Sturmian bounds for He₂H₂⁵⁺ as a piece of the triangular lattice

Nuclei 1–4, of charges 2, 2, 1, 1, are fixed in the xy plane at (0,1), (1,0), (1,2) and (2,1), with x in units of 1.5 and y in units of 1.5√3. An electron in ℝ³, at distances r₁, …, r₄ from them, has H = −½Δ − 2/r₁ − 2/r₂ − 1/r₃ − 1/r₄ in atomic units. We enclose its ground energy E.

Bounds are rounded outwards (lower ones down, upper ones up), and the ratios Mv/v up for E's lower bound and down for its upper one. Gaps and percentages of −E come from the printed bounds.

The point group is Cs, and no two sites are equivalent. The table gives the distances Rᵢⱼ, the potential of the other charges Zⱼ, and ⟨H⟩ (rounded up) in each nucleus's own 1s orbital. Distances, overlaps and matrices are shown rounded, but used unrounded.
site | to 1 | to 2 | to 3 | to 4 | Σ Zⱼ/Rᵢⱼ | 1s energy
1 | 0 | 3 | 3 | 3 | 1.33 | −3.33
2 | 3 | 0 | 5.20 | 3 | 1.19 | −3.19
3 | 3 | 5.20 | 0 | 3 | 1.38 | −1.87
4 | 3 | 3 | 3 | 0 | 1.67 | −2.15
Site 1 gives E ≤ −3.33, and merging all 6 units of charge gives E ≥ −18.

In the inner product of −½Δ + k²/2, k/rᵢ = Σₙ Pᵢₙ/n, where Pᵢₙ projects on the n² Sturmians of shell n about site i (hydrogen orbitals, all with exponent k). So H ≥ −k²/2 exactly when K = Σ ZᵢPᵢₙ/n is at most k (Birman–Schwinger). Past shell N, replacing 1/n by 1/(N+1) raises K and gives a lower bound on E, while replacing it by 0 gives an upper bound. As Σₙ Pᵢₙ = 1, either leaves a finite matrix.

For N = 1, K ≤ 3 + ½Σ ZᵢPᵢ₁, and that sum's nonzero eigenvalues are those of Mᵢⱼ = S(Rᵢⱼ)Zⱼ, with the overlap S(R) = (1+kR)e^(−kR). For a positive v, the top one lies between the least and greatest (Mv)ᵢ/vᵢ (Collatz–Wielandt). At k = 4.1, S(3) = 6.1×10⁻⁵ and the rest are under 0.0005. With v = 1 the greatest ratio is 2.001. So K ≤ 3 + 2.001/2 ≤ 4.1, and E ≥ −8.405.
For the upper bound, K ≥ Σ ZᵢPᵢ₁. At k = 2, S(3) = 0.017 and the rest are under 0.0005. Here are M and a v:
M | 1 | 2 | 3 | 4 | v | Mv/v
1 | 2 | 0.035 | 0.017 | 0.017 | 1 | 2.034
2 | 0.035 | 2 | <0.001 | 0.017 | 1 | 2.034
3 | 0.035 | 0.001 | 1 | 0.017 | 0 | –
4 | 0.035 | 0.035 | 0.017 | 1 | 0 | –
So K reaches 2.034 ≥ 2, and E ≤ −2.

More shells, with k tuned, give these bounds in interval arithmetic. Only functions invariant under Cs are needed, as the ground state is positive.
N | functions | tail 6/(N+1) | lower | upper | gap/(−E) | time
1 | 4 | 3 | −8.01 | −2.06 | 179% | 50 ms
2 | 16 | 2 | −5.56 | −2.12 | 104% | 40 ms
3 | 40 | 3/2 | −4.51 | −2.40 | 64% | 40 ms
4 | 80 | 6/5 | −3.97 | −2.72 | 38% | 40 ms
6 | 224 | 6/7 | −3.56 | −3.12 | 13% | 0.1 s
8 | 480 | 2/3 | −3.45 | −3.23 | 6.6% | 0.3 s
12 | 1456 | 6/13 | −3.390 | −3.314 | 2.3% | 3.2 s
13 | 1820 | 3/7 | −3.384 | −3.322 | 1.9% | 5.5 s
From N = 8 to 13 the gap falls like N^−2.6. At N = 13 the printed upper bound still doesn't beat site 1's single orbital, −3.33. An uncertified Ritz calculation in 226 Gaussians gives −3.358.

A cut only misprices the weight beyond it. Here, uncertified, are the N = 13 trial state's weights ⟨Pᵢₙ⟩ in percent, the Gaussians' ⟨1/rᵢ⟩ = −∂E/∂Zᵢ, and the same derivative of the N = 2 lower bound.
site | n=1 | 2 | 3 | 4 | 5 | 6 | 7 | n>7 | ⟨1/rᵢ⟩ | at N=2
1 | 83.7 | 8.8 | 1.4 | 1.3 | 1.6 | 1.0 | 0.5 | 1.7 | 1.82 | 2.22
2 | 6.3 | 2.0 | 4.5 | 13.3 | 22.5 | 17.1 | 8.3 | 26.0 | 0.463 | 2.22
3 | <0.1 | 0.4 | 3.0 | 12.3 | 24.1 | 20.6 | 9.0 | 30.6 | 0.323 | 1.11
4 | 0.1 | 0.9 | 5.2 | 16.1 | 24.1 | 16.4 | 9.3 | 27.9 | 0.347 | 1.11
So ⟨−½Δ⟩ ≈ −3.358 + 2×1.82 + 2×0.463 + 0.323 + 0.347 ≈ 1.9. Cutting only some sites from 8 shells to 2 drops the lower bound from −3.449 to −4.335 for {2} (27% of −E), −4.256 for {1} (24%), −3.869 for {3} (13%) and −3.847 for {4} (12%).

Changing the charge of {1}, at N = 8:
charge | E
0.5 | [−2.80, −2.56]
1 | [−2.98, −2.71]
1.5 | [−3.16, −2.87]
2 | [−3.45, −3.23]
2.5 | [−4.65, −4.22]
3 | [−6.14, −5.44]
E is concave in it, with slope −⟨1/r₁⟩. So the chords from 2 to 0.5 and 2.5 prove 0.28 ≤ ⟨1/r₁⟩ ≤ 2.84.